Eight particles with an exponential well: the lowest level of each permutation symmetry

Eight particles of equal mass move in the three-dimensional continuum at zero total momentum, with H = Σpᵢ²/2m + Σv(rᵢⱼ) over 28 pairs and v(r) = −12 exp(−r). Units are ħ = m = 1. Functions of their positions are sorted by Young diagrams, from the symmetric [8] to the antisymmetric [1,1,1,1,1,1,1,1]. Bound the bottom E of the spectrum for each diagram with at most four rows. Which orderings follow?

Bounds and ranges are rounded outwards (lower ends down, upper ends up). Gaps come from the printed numbers.

Pairs. At zero total momentum H is the sum over pairs of ap² + v with a = 2/8 (Hall–Post), so an even pair is above that operator's lowest even level, and an odd pair above its lowest odd one (0 if there is none). These are at least −5.578 and −3.414. On average, even pairs outnumber odd ones by the diagram's content, Σ(column − row).
Stars. H is also half the sum, over each choice of a central particle, of the others moving independently around it in ap² + v with a = 1/7 (Lévy-Leblond). They must fill its levels as if each column of the diagram were one kind of fermion. Let Fₙ be the sum of the lowest n states; labels such as 1p count the levels within a partial wave. A column of length n then contributes [(8 − n)Fₙ + nFₙ₋₁]/2. The lowest states are at or above −6.491 (1s) and −4.524 (1p ×3).
diagram | content | even, odd pairs | pairs: E ≥
[8] | 28 | 28, 0 | −156.2
[7,1] | 20 | 24, 4 | −147.6
[6,2] | 14 | 21, 7 | −141.1
[6,1,1] | 12 | 20, 8 | −138.9
[5,3] | 10 | 19, 9 | −136.8
[5,2,1] | 7 | 17.5, 10.5 | −133.5
[5,1,1,1] | 4 | 16, 12 | −130.3
[4,4] | 8 | 18, 10 | −134.6
[4,3,1] | 4 | 16, 12 | −130.3
[4,2,2] | 2 | 15, 13 | −128.1
[4,2,1,1] | 0 | 14, 14 | −125.9
[3,3,2] | 0 | 14, 14 | −125.9
[3,3,1,1] | −2 | 13, 15 | −123.8
[3,2,2,1] | −4 | 12, 16 | −121.6
[2,2,2,2] | −8 | 10, 18 | −117.3
Stars beat pairs for none of these; for [2,2,2,2] they give 4 F₄ + 4 F₃ ≥ −142.5.

Upper bounds come from one determinant for each column, a product that has exactly that symmetry because the columns fill nested sets of oscillator orbitals, the lowest being exp(−r²/2s), filled in the order x, y, z, xx, xy, xz, yy, …. With Q quanta, their internal kinetic energy is (Q + 10.5)/2s, and their potential energy is a sum of Talmi integrals Iₖ, the means of v in the densities r²ᵏ exp(−r²/2s). As v is concave in r², any tangent α + λr² lies above it, and that solvable problem bounds E from the same side (envelope theory). The gap to the best lower bound is relative to the size of the lower bound.
diagram | Q | ⟨V⟩ | s | E ≤ | envelope: E ≤ | gap
[8] | 0 | 28I₀ | 0.108 | −155.0 | −141.8 | 0.77%
[7,1] | 1 | 24I₀ + 4I₁ | 0.114 | −145.8 | −131.9 | 1.2%
[6,2] | 2 | (83/4)I₀ + (13/2)I₁ + (3/4)I₂ | 0.121 | −137.1 | −122.7 | 2.8%
[6,1,1] | 2 | 20I₀ + 8I₁ | 0.121 | −136.8 | −122.7 | 1.5%
[5,3] | 3 | (73/4)I₀ + (15/2)I₁ + (9/4)I₂ | 0.128 | −128.9 | −113.9 | 5.8%
[5,2,1] | 3 | 17I₀ + 10I₁ + I₂ | 0.127 | −128.4 | −113.9 | 3.8%
[5,1,1,1] | 3 | 16I₀ + 12I₁ | 0.127 | −128.0 | −113.9 | 1.8%
[4,4] | 4 | (33/2)I₀ + 7I₁ + (9/2)I₂ | 0.135 | −121.2 | −105.6 | 10%
[4,3,1] | 4 | (59/4)I₀ + (21/2)I₁ + (11/4)I₂ | 0.134 | −120.5 | −105.6 | 7.5%
[4,2,2] | 4 | 14I₀ + 12I₁ + 2I₂ | 0.134 | −120.2 | −105.6 | 6.2%
[4,2,1,1] | 4 | (53/4)I₀ + (27/2)I₁ + (5/4)I₂ | 0.134 | −119.9 | −105.6 | 4.8%
[3,3,2] | 5 | 12I₀ + 12I₁ + 4I₂ | 0.141 | −112.5 | −97.7 | 11%
[3,3,1,1] | 5 | (45/4)I₀ + (27/2)I₁ + (13/4)I₂ | 0.14 | −112.2 | −97.7 | 9.4%
[3,2,2,1] | 5 | (21/2)I₀ + 15I₁ + (5/2)I₂ | 0.14 | −111.9 | −97.7 | 8.0%
[2,2,2,2] | 6 | (31/4)I₀ + (33/2)I₁ + (15/4)I₂ | 0.147 | −104.0 | −90.2 | 11%

What follows. The bounds order 69 of the 105 pairs of diagrams, through chains of these steps: [8] is below [7,1]; [7,1] is below [6,2] and [6,1,1]; [6,2] is below [5,3], [5,2,1], [5,1,1,1], [4,4] and [4,3,1]; [6,1,1] is below [5,2,1], [5,1,1,1], [4,4] and [4,3,1]; [5,3] and [5,2,1] are below [4,2,2], [4,2,1,1], [3,3,2], [3,3,1,1] and [3,2,2,1]; [5,1,1,1] is below [4,2,1,1], [3,3,2], [3,3,1,1] and [3,2,2,1]; and more. Among them are [6,1,1] < [4,4] and [5,1,1,1] < [3,3,2], where neither diagram comes from the other by moving boxes downwards. The step from [8] to [7,1] costs between 7.4 and 10.4.